A ground-state bootstrap for the frustrated Ising chain in a tilted field

Each site n ∈ ℤ has a spin ½, with Pauli matrices Xₙ, Yₙ, Zₙ, and

H = Σₙ [XₙXₙ₊₁ + 0.5 XₙXₙ₊₂ − Zₙ − 0.75 Xₙ].

Without a trial state, bound ⟨XₙXₙ₊₁⟩ and the energy per site, e, in every translation-invariant ground state.

Bounds are rounded outwards (lower ones down, upper ones up). Widths and percentages come from the printed bounds.

A ground state is stationary and no local operator A can lower its energy, so ⟨[H, A]⟩ = 0 and ⟨A†[H, A]⟩ ≥ 0. Here

[H, Xₙ] = 2i(−Yₙ),
[H, Yₙ] = 2i(Xₙ − 0.75Zₙ + Xₙ₋₁Zₙ + ZₙXₙ₊₁ + 0.5Xₙ₋₂Zₙ + 0.5ZₙXₙ₊₂),
[H, Zₙ] = 2i(0.75Yₙ − Xₙ₋₁Yₙ − YₙXₙ₊₁ − 0.5Xₙ₋₂Yₙ − 0.5YₙXₙ₊₂).

A semidefinite program over locally translation-invariant density matrices on four spins gives only ⟨XₙXₙ₊₁⟩ ≥ −1. Each line adds one equation, or the real part of one inequality, rescaled and with its strings translated to the origin. It was picked for its gain and brevity, from up to 12 violated ones tried at that step. Its value at the previous optimum and the program's new bound follow.
- A = 2X₁ + iY₁: ⟨3X₁ + 20Z₁ − 8X₁X₂ − 4X₁X₃⟩ ≥ 16 (was 4.00), and now ⟨XₙXₙ₊₁⟩ ≥ −0.651.
- A = 2X₂ + 2iY₂ − iY₁Z₂: ⟨9X₁ + 14Z₁ − 16X₁X₂ + 4Y₁Y₂ − 3Z₁X₂ − 12X₁X₃ + 4X₁Z₂X₃ + 2Z₁X₂X₃ + 2X₁Z₃X₄⟩ ≥ 16 (was 13.44), and now ⟨XₙXₙ₊₁⟩ ≥ −0.569.
- A = X₁Y₂: ⟨4Z₁ + 4X₁X₂ − 3X₁Z₂ − 4Y₁Y₂ + 2X₁X₂Z₃ + 4X₁Z₂X₃ + 2X₁Z₂X₄⟩ = 0 (was −2.46), and now ⟨XₙXₙ₊₁⟩ ≥ −0.467.
- A = Y₁Z₂: ⟨4X₁Z₂ + 3Y₁Y₂ − 3Z₁Z₂ − 2X₁Y₂Y₃ + 4X₁Z₂Z₃ − 4Y₁Y₂X₃ + 2Z₁Z₂X₃ − 2Y₁Y₂X₄ + 2X₁Z₃Z₄⟩ = 0 (was −1.62), and now ⟨XₙXₙ₊₁⟩ ≥ −0.429.

Starting afresh from ⟨XₙXₙ₊₁⟩ ≤ 1:
- A = 2Z₂ + iX₁Y₂: ⟨27X₁ + 8Z₁ − 48X₁X₂ − 36X₁X₃ − 8X₁X₄⟩ ≥ 16 (was −92.00), and now ⟨XₙXₙ₊₁⟩ ≤ 0.276.
- A = X₁ + iY₁: ⟨3X₁ + 8Z₁ − 8X₁X₂ − 4X₁X₃⟩ ≥ 8 (was 3.41), and now ⟨XₙXₙ₊₁⟩ ≤ 0.115.
- A = X₁Y₂: ⟨4Z₁ + 4X₁X₂ − 3X₁Z₂ − 4Y₁Y₂ + 2X₁X₂Z₃ + 4X₁Z₂X₃ + 2X₁Z₂X₄⟩ = 0 (was 3.51), and now ⟨XₙXₙ₊₁⟩ ≤ 0.045.
- A = 2X₁ + 2iY₁ − iZ₁Y₂: ⟨9X₁ + 14Z₁ − 16X₁X₂ − 3X₁Z₂ + 4Y₁Y₂ − 12X₁X₃ + 2X₁X₂Z₃ + 4X₁Z₂X₃ + 2X₁Z₂X₄⟩ ≥ 16 (was 14.89), and now ⟨XₙXₙ₊₁⟩ ≤ 0.028.

Starting afresh from e ≤ 2.384:
- A = 2Y₁Y₂ + 2iZ₁Y₂ − Z₁Z₂: ⟨87X₁ + 24Z₁ − 62X₁X₂ − 16X₁Z₂ − 52X₁X₃ − 8X₁X₄ + 36X₁X₂X₃ + 8X₁X₂X₄ + 4X₁X₃X₄⟩ ≥ 18 (was −250.68), and now e ≤ 0.735.
- A = 2Y₂ + 2X₁Y₂ − iX₁Z₂: ⟨41X₁ − 52Z₁ + 56X₁X₂ − 32X₁Z₂ − 16Z₁X₂ + 52X₁X₃ + 8X₁X₄ + 48X₁X₂X₃ + 16X₁X₂X₄⟩ ≤ −4 (was 168.00), and now e ≤ 0.356.
- A = 2X₁X₂ + iY₁X₂: ⟨3X₁ + 40Z₁ − 8X₁X₂ − 16Z₁Z₂ − 4X₁X₃⟩ ≥ 16 (was −30.98), and now e ≤ −0.103.

The state may be averaged over complex conjugation and over the Pauli strings that commute with H, which settles many equations. With the remaining ones that fit the window (for single strings A within it), and the inequalities of all A on k adjacent spins, the bounds are as follows. Widths are those of e, relative to the estimate |e| ≈ 1.25799 from the trial state below.

spins | k | equations | ⟨XₙXₙ₊₁⟩ | e | width / |e| | time
3 | 1 | 1 | −0.524 to 0.115 | −1.350 to −1.070 | 22% | 0.07 s
4 | 2 | 6 | −0.384 to −0.068 | −1.277 to −1.170 | 8.5% | 0.2 s
5 | 3 | 32 | −0.291 to −0.190 | −1.2672 to −1.235 | 2.6% | 2 s
6 | 3 | 144 | −0.274 to −0.212 | −1.2671 to −1.237 | 2.4% | 37 s

A matrix-product state of bond dimension 32 has ⟨XₙXₙ₊₁⟩ = −0.2419 and proves e ≤ −1.25799. On five spins:

conditions | ⟨XₙXₙ₊₁⟩
equations only | −0.661 to 0.930
equations, k = 1 | −0.403 to −0.111
equations, k = 2 | −0.324 to −0.151
equations, k = 3 | −0.291 to −0.190
e ≤ −1.25799 only | −0.314 to −0.142
equations, k = 3, e ≤ −1.25799 | −0.267 to −0.202

The interval from commutators, of width 0.101, is 1.7 times narrower than the one from the trial energy, of width 0.172. On five spins positivity alone gives e ≥ −1.2686, and commutators raise that to −1.2672, closing about 13% of its gap to −1.25799. Without a trial state, the best bounds are −0.274 ≤ ⟨XₙXₙ₊₁⟩ ≤ −0.212 and −1.2671 ≤ e ≤ −1.237. They come from the first table's row for six spins. The programs' certificates are not printed.